A band-filling lower bound for the Hubbard model on the square lattice with diagonal bonds at n = 7/5

Spin-½ electrons move on an infinite two-dimensional lattice. The bond vectors, in the lattice basis, are of two types:
  α (sides): (1,0), (0,1), with t = 1
  β (diagonals): (1,1), (1,−1), with t = −0.5
Each site has eight bonds.

  H = −Σ_bonds t T_ij + Σ_sites U d_i,

with T_ij = Σ_σ (c†_iσ c_jσ + h.c.), n_i = n_i↑ + n_i↓ and d_i = n_i↑ n_i↓. Here U = 2. There are n = 7/5 electrons per site, and e is the ground-state energy per site. How well does Pauli's principle for the Hubbard operators bound e?

Bounds are rounded outwards (lower ones down, upper ones up). Gaps and percentages come from the printed numbers.

All sites are equivalent, so a ground state averaged over lattice symmetries and spin rotations has ⟨n_iσ⟩ = 7/10. Split c_σ into ξ_σ = c_σ(1 − n_−σ) and η_σ = c_σ n_−σ. Their mean anticommutators are 3/10 and 7/10, with no cross term. On a site Σ_σ η†η = 2d and ξ†η = 0, so for any μ and λ, H − μN is a quadratic form in (ξ, η). Each level ε of the hopping matrix gives it the block [[ε − μ, ε − λ], [ε − λ, ε − μ + 1]]. Since 0 ≤ A†A ≤ {A, A†} for any sum A of these operators, the matching block of occupations lies between 0 and diag(3/10, 7/10). Its least energy f is the sum of the negative eigenvalues of that diagonal matrix times the form's block. They solve E² − τE + D = 0, with τ the product's trace and D its determinant. With both spins,
  e ≥ 1.4μ + 2 avg f(ε),
where avg is the mean over the levels.

The band is ε = −2 cos k₁ − 2 cos k₂ + cos(k₁ + k₂) + cos(k₁ − k₂). Let w sum the products of t over the walks of j steps from the origin to each site. By j:
    1: 1 on (−1,0), (0,−1), (0,1), (1,0); −0.5 on (−1,−1), (−1,1), (1,−1), (1,1). Σw² = 5.
    2: 5 on (0,0); 2 on 4 sites; −2 on 4 sites; 1.5 on 4 sites; −1 on 8 sites; 0.25 on 4 sites. Σw² = 74.25.
    3: 13.5 on 4 sites; −12 on (0,0); −10.125 on 4 sites; −6 on 4 sites; 5.25 on 8 sites; −3 on 4 sites; 2.5 on 4 sites; −1.875 on 8 sites; 0.75 on 8 sites; −0.125 on 4 sites. Σw² = 1741.25.
    4: 74.25 on (0,0); −57 on 4 sites; 51 on 4 sites; 38.5 on 4 sites; −32 on 8 sites; 19 on 4 sites; −15 on 4 sites; 13 on 8 sites; −8 on 8 sites; 4.375 on 4 sites; −3.5 on 8 sites; 3 on 4 sites; 1.75 on 8 sites; −0.5 on 8 sites; 0.0625 on 4 sites. Σw² ≈ 47479.
The moment M_j = avg ε^j is (−1)^j w at the start, and M_2j = Σw². These and longer walks give M_1 = 0, M_2 = 5, M_3 = 12, M_4 = 74.25, M_5 = 330, M_6 = 1741.25, M_7 = 8925 and M_8 ≈ 47479. Numbers marked ≈ are rounded from exact fractions, which the later steps use.

A site's |t| add up to 6, so x = ε/6 lies in [−1, 1], and any polynomial p(x) ≤ f there gives a bound. It suffices that p ≤ 0, p ≤ τ and p² − τp + D ≥ 0, which exact root isolation confirms. The mean of x^j is M_j/6^j, shown rounded where it is long.
  μ = 1.7, λ = 1.2: τ = ε − 1, D = −0.0525, p = −3.612x² + 4.204x − 1.245, and 2.38 + 2(−1.245 − 3.612 × 5/36) gives e ≥ −1.1134.
  μ = 1.4, λ = 0.9: τ = ε − 0.7, D = −0.0525, p = 2.184x⁴ − 0.697x³ − 4.597x² + 4.046x − 0.946, and 1.96 + 2(−0.946 − 4.597 × 5/36 − 0.697 × 1/18 + 2.184 × 11/192) gives e ≥ −1.0362.
  μ = 1.7, λ = 1.1: τ = ε − 1, D = −0.042ε − 0.0042, p = −15.31x⁶ + 18.119x⁵ + 6.744x⁴ − 9.008x³ − 5.029x² + 5.146x − 1.048, and 2.38 + 2(−1.048 − 5.029 × 5/36 − 9.008 × 1/18 + 6.744 × 11/192 + 18.119 × 55/1296 − 15.31 × 0.037321) gives e ≥ −0.9460.
For the last, with each entry rounded from its exact value:
ε | τ | D | roots | f | p
−6 | −7.000 | 0.248 | −6.964, −0.036 | −7.000 | −28.900
−4.5 | −5.500 | 0.185 | −5.466, −0.034 | −5.500 | −8.827
−3 | −4.000 | 0.122 | −3.969, −0.031 | −4.000 | −4.136
−1.5 | −2.500 | 0.059 | −2.476, −0.024 | −2.500 | −2.503
0 | −1.000 | −0.004 | −1.004, 0.004 | −1.004 | −1.048
1.5 | 0.500 | −0.067 | −0.110, 0.610 | −0.110 | −0.176
3 | 2.000 | −0.130 | −0.063, 2.063 | −0.063 | −0.110
4.5 | 3.500 | −0.193 | −0.054, 3.554 | −0.054 | −0.109
6 | 5.000 | −0.256 | −0.051, 5.051 | −0.051 | −0.386

Upper bounds come from trial states. Uncorrelated sites, filled at random so as to minimize just the on-site terms, have energy 0.8. A Hartree–Fock state with no appreciable local spins and about equal densities on all sites gives e ≤ −0.8277. Separate strips holding 3/4 of the bonds, in matrix-product states of bond dimension 50, give e ≤ −0.6116. A gap is the distance from a lower bound to −0.8277, relative to the energy 0.8 + 0.8277 = 1.6277 gained over the uncorrelated sites.

Higher degrees use longer walks:
highest degree allowed | μ | λ | lower bound | gap | seconds
2 | 1.7 | 1.2 | −1.1134 | 18% | 0.3
4 | 1.4 | 0.9 | −1.0362 | 13% | 0.3
6 | 1.7 | 1.1 | −0.9460 | 7.3% | 0.2
8 | 1.45 | 0.86 | −0.9123 | 5.2% | 0.3
12 | 1.57 | 1.02 | −0.8992 | 4.4% | 0.4
16 | 1.46 | 0.9 | −0.8898 | 3.8% | 0.7
24 | 1.49 | 0.92 | −0.8854 | 3.5% | 0.9

Bounding the two parts of H separately gives −1.8172 for the free band (at degree 24) and 0.8 for the on-site term, or −1.0172 together, a gap of 12%. The table's last row closes 70% of that. With λ = μ, so that no multiple of ξ†η = 0 is added to H − μ Σ c†c, degree 24 gives −1.2109 in place of −0.8854.

Anderson's bound instead spreads one cell of H − μN over equivalent terms of an operator h on the sites 00 01 02 10 11 12, numbered from 1, and takes its lowest level over all particle numbers. Sites are named by position, so 10 is the site at (1,0). The best weights, at μ = 2.07, round to
  h = −1.63(T_12 + T_23 + T_45 + T_56)/4 − 0.16(T_14 + T_36)/2 − 0.21 T_25 + (T_15 + T_24 + T_26 + T_35)/4 + 0.17(d_1 + d_3 + d_4 + d_6)/4 + 1.83(d_2 + d_5)/2 − 0.43(n_1 + n_3 + n_4 + n_6)/4 − 1.64(n_2 + n_5)/2.
With 0, 1, 2, … electrons the lowest levels are about 0.00, −1.29, −2.50, −3.30, −3.84, −4.02, −4.189, −4.229, −4.238, −4.237, −4.227, −3.24, −2.14. The proved minimum gives e ≥ −4.2384 + 2.07 × 1.4 = −1.3404. A separate certificate, not shown, has less rounded coefficients, and its own minimum over all particle numbers gives −1.3392.
Below, U varies, and new upper bounds are from mean-field states.
U | separate parts | degree 24 | cluster | upper bound
0.5 | −1.6172 | −1.5757 | −2.0424 | −1.5627
1 | −1.4172 | −1.3408 | −1.8045 | −1.3177
2 | −1.0172 | −0.8854 | −1.3392 | −0.8277
4 | −0.2172 | −0.0116 | −0.4323 | 0.1523
8 | 1.3828 | 1.6716 | 1.3184 | 2.0685
The cluster never beats the degree-24 bound here.

Result: −0.8854 ≤ e ≤ −0.8277, a gap of 3.5%. The lower bound comes from band filling at degree 24, by a separate certificate that is not shown.